Be₂⁷⁺ at a bond length of 6, lowest δg state: finding a lower bound with a short, complete proof

An electron moves around two fixed nuclei on the z axis: A, of charge 4, at z = −3, and B, of charge 4, at z = 3. Its distances are a from A and b from B. E is the lowest level with angular momentum 2 about the z axis. In atomic units, without the constant Coulomb energy between A and B,
  H = −∇²/2 + V, with V = −4/a − 4/b.
A large variational calculation gives a computed E, which guides the searches but is not used in the proofs. The task is to prove a lower bound without a basis set, and to find an upper bound.

Use the prolate spheroidal coordinates λ = (a + b)/6 and μ = (a − b)/6, and let p = λ² − μ², so that λ ≥ 1, −1 ≤ μ ≤ 1 and V = −8λ/(3p). The lowest state is unique and has no nodes beyond those that its symmetry forces, so it is χ times a function of λ and μ that is even in μ, where χ = (x + iy)². As ∇²χ = 0, ∇²(χf) = χΔf, where Δf = ∇²f + 2∇χ·∇f/χ. Then
  |∇λ|² = (λ² − 1)/(9p), |∇μ|² = (1 − μ²)/(9p), ∇λ·∇μ = 0, Δλ = 2λ/(3p), Δμ = −2μ/(3p).

The local energy of φ = χ exp(−S) is
  W = Hφ/φ = V + ΔS/2 − |∇S|²/2.
For any state ψ of this form, integration by parts gives ⟨ψ|H − W|ψ⟩ = ∫|∇ψ − ψ∇φ/φ|²/2 ≥ 0, so E ≥ inf W (Barta's inequality). Here S must be finite inside the region. It may have cusps, but no kink across a surface, which would add a delta function to W. To be checked by hand, the proof must be short, so allow at most 20 terms in the numerator of W minus a constant, as one fraction in λ and μ. Limits are for ε → 0⁺. Proved bounds are rounded outwards, the window comes from the printed bounds, and its percentage is rounded up.

A beam search adds simple terms to S one at a time, within that limit, with constants sized from the variational calculation. At each step it keeps up to three forms of S, judged by their gap to the computed E and the length of the numerator, and in all it tries about 40. The steps below retrace the start of the winning form, and show in hindsight that all but the last fall short of the final bound. Each new term is compared with others that are picked afterwards, from those that do clearly worse, or from the best few of those that are too long for the search.

Start with S = αλ, for which
  W = −α²(λ² − 1)/(18p) + (α − 8)λ/(3p).
A search over simple configurations finds a few that bound inf W from above.
  At λ = 1, μ = 1 − ε (at B), εW tends to C₁ = α/6 − 4/3, which must not be negative.
  At λ = 1.5, μ = 1 (on the axis, 1.5 from B), W is W₁ = −α²/18 + 2α/5 − 16/5.
So inf W ≤ W₁ + 2C₁ = −α²/18 + 11α/15 − 88/15 = −517/150 − (5α − 33)²/450. Whatever the coefficients, that is at most −3.4.

Some candidates for a term βf, with all the coefficients optimized (computed):
  f | terms in the numerator | best β | inf W
  ln(3 + μ) + ln(3 − μ) | 10 | 19 | −1.64
  μ²/λ | 10 | −3.1 | −1.72
  ln(1 + λ + μ) + ln(1 + λ − μ) | 16 | 11 | −1.84
Another candidate within the limit, μ²/(3 + λ), does better at this step. But the winning form has f = ln(3 + μ) + ln(3 − μ), for which Δf = (−6μ/(3 + μ) − (1 − μ²)/(3 + μ)² + 6μ/(3 − μ) − (1 − μ²)/(3 − μ)²)/(9p), so that S = αλ + β(ln(3 + μ) + ln(3 − μ)).
The winning form has two more terms, ln(1.5 + μ) + ln(1.5 − μ) and μ⁴, which raise inf W to about −1.584 (computed). But no short proof is found beyond this step, so stop here.
This step's optimum has α ≈ 4.72 and β ≈ 18.8. To leave room to round the coefficients, aim for E ≥ −1.65.

Round the coefficients to fractions one at a time, optimizing the rest again. Repeat with larger denominators, and keep the shortest proof found. With S = 4.75λ + 20(ln(3 + μ) + ln(3 − μ)),
  p(V + 1.65) = 33λ²/20 − 8λ/3 − 33μ²/20
  pΔS/2 = 19λ/12 − 20μ/(3(3 + μ)) − 10(1 − μ²)/(9(3 + μ)²) + 20μ/(3(3 − μ)) − 10(1 − μ²)/(9(3 − μ)²)
  p|∇S|²/2 = 361(λ² − 1)/288 + (1 − μ²)(20/(3 + μ) − 20/(3 − μ))²/18
The variables separate, as p(W + 1.65) = F + G with
  F = 361/288 − 13λ/12 + 571λ²/1440
  G = −33μ²/20 − 20μ/(3(3 + μ)) − 10(1 − μ²)/(9(3 + μ)²) + 20μ/(3(3 − μ)) − 10(1 − μ²)/(9(3 − μ)²) − (1 − μ²)(20/(3 + μ) − 20/(3 − μ))²/18
Numerically, F is lowest near λ = 1.37, at 0.514, and G near μ = 0.66, at −0.500. As p > 0, it is enough to prove F ≥ 0.51 and G ≥ −0.51.
Clearing the denominators of F,
  N = 7200(F − 0.51) = 5353 − 7800λ + 2855λ²
Put λ = 1 + v, with v ≥ 0. Then
  N = 408 − 2090v + 2855v²
Rounding each coefficient down gives N ≥ 2Q, where
  Q = 204 − 1045v + 1425v²
    Its terms come closest to cancelling near v = 0.38, so try simple squares, including some that are small there, and choose among them by linear programming:
    = 22(3 − 8v)² + 6 + 11v + 17v²
Clearing the denominators of G,
  M = 900(0.51 + G)(9 − μ²)² = 19179 − 84547μ² + 97189μ⁴ − 1485μ⁶
Using the symmetry, take 0 ≤ μ ≤ 1. Then rounding each coefficient down gives M ≥ 10R, where
  R = 1910 − 8460μ² + 9710μ⁴ − 149μ⁶
    Its terms come closest to cancelling near μ² = 0.45, so try simple squares, including some that are small there, and choose among them by linear programming:
    = 118(4 − 9μ²)² + 149μ⁴(1 − μ²) + 22 + 36μ² + 3μ⁴
In the final forms, every term is a product of squares and of factors that are nonnegative in the allowed ranges, so W ≥ −1.65 everywhere, and E ≥ −1.65.

For an upper bound, try ψ = χP exp(−S), with S = αλ and P a polynomial. With the parameters optimized (computed), a constant polynomial gives −1.4815.
For one more term in it, seven candidates are tried. The best, and a few of those that do clearly worse, would give:
  λ²: −1.4816
  λ²μ²: −1.5509
  λ: −1.4816
  μ⁴: −1.5563
Keep μ⁴.
The other six are tried for the next term, and are listed in the same way:
  λμ²: −1.5652
  μ²: −1.5655
  λ: −1.5563
Keep μ².

Take S = 14λ/3 and P = 1 + 5μ⁴ + 3μ². By the variational principle E ≤ ⟨WP² + |∇P|²/2⟩/⟨P²⟩, where ⟨X⟩ is the mean of X with weight |χ|² exp(−2S). Here
  W = V + ΔS/2 − |∇S|²/2 = 2(49 − 45λ − 49λ²)/(81p)
  P² = 1 + 6μ² + 19μ⁴ + 30μ⁶ + 25μ⁸
  |∇P|²/2 = 2(9μ² + 51μ⁴ + 40μ⁶ − 100μ⁸)/(9p)
The volume element times |χ|² is proportional to (1 − μ²)²(λ² − 1)²(λ² − μ²), with μ from 0 to 1 and λ from 1 to ∞. Every integrand is then a polynomial times exp(−kλ), and the integrals Aₙ of λⁿ exp(−kλ) obey Aₙ = A₀ + nAₙ₋₁/k.
With the exact means, ⟨P²⟩ ≈ 3.21878 and ⟨WP² + |∇P|²/2⟩ ≈ −5.03852, which proves E ≤ −1.5653.

Together, −1.65 ≤ E ≤ −1.5653, a window of 0.0847. The continuum for this symmetry starts at 0, so the state is bound, and the window is at most 5.5% of its binding energy.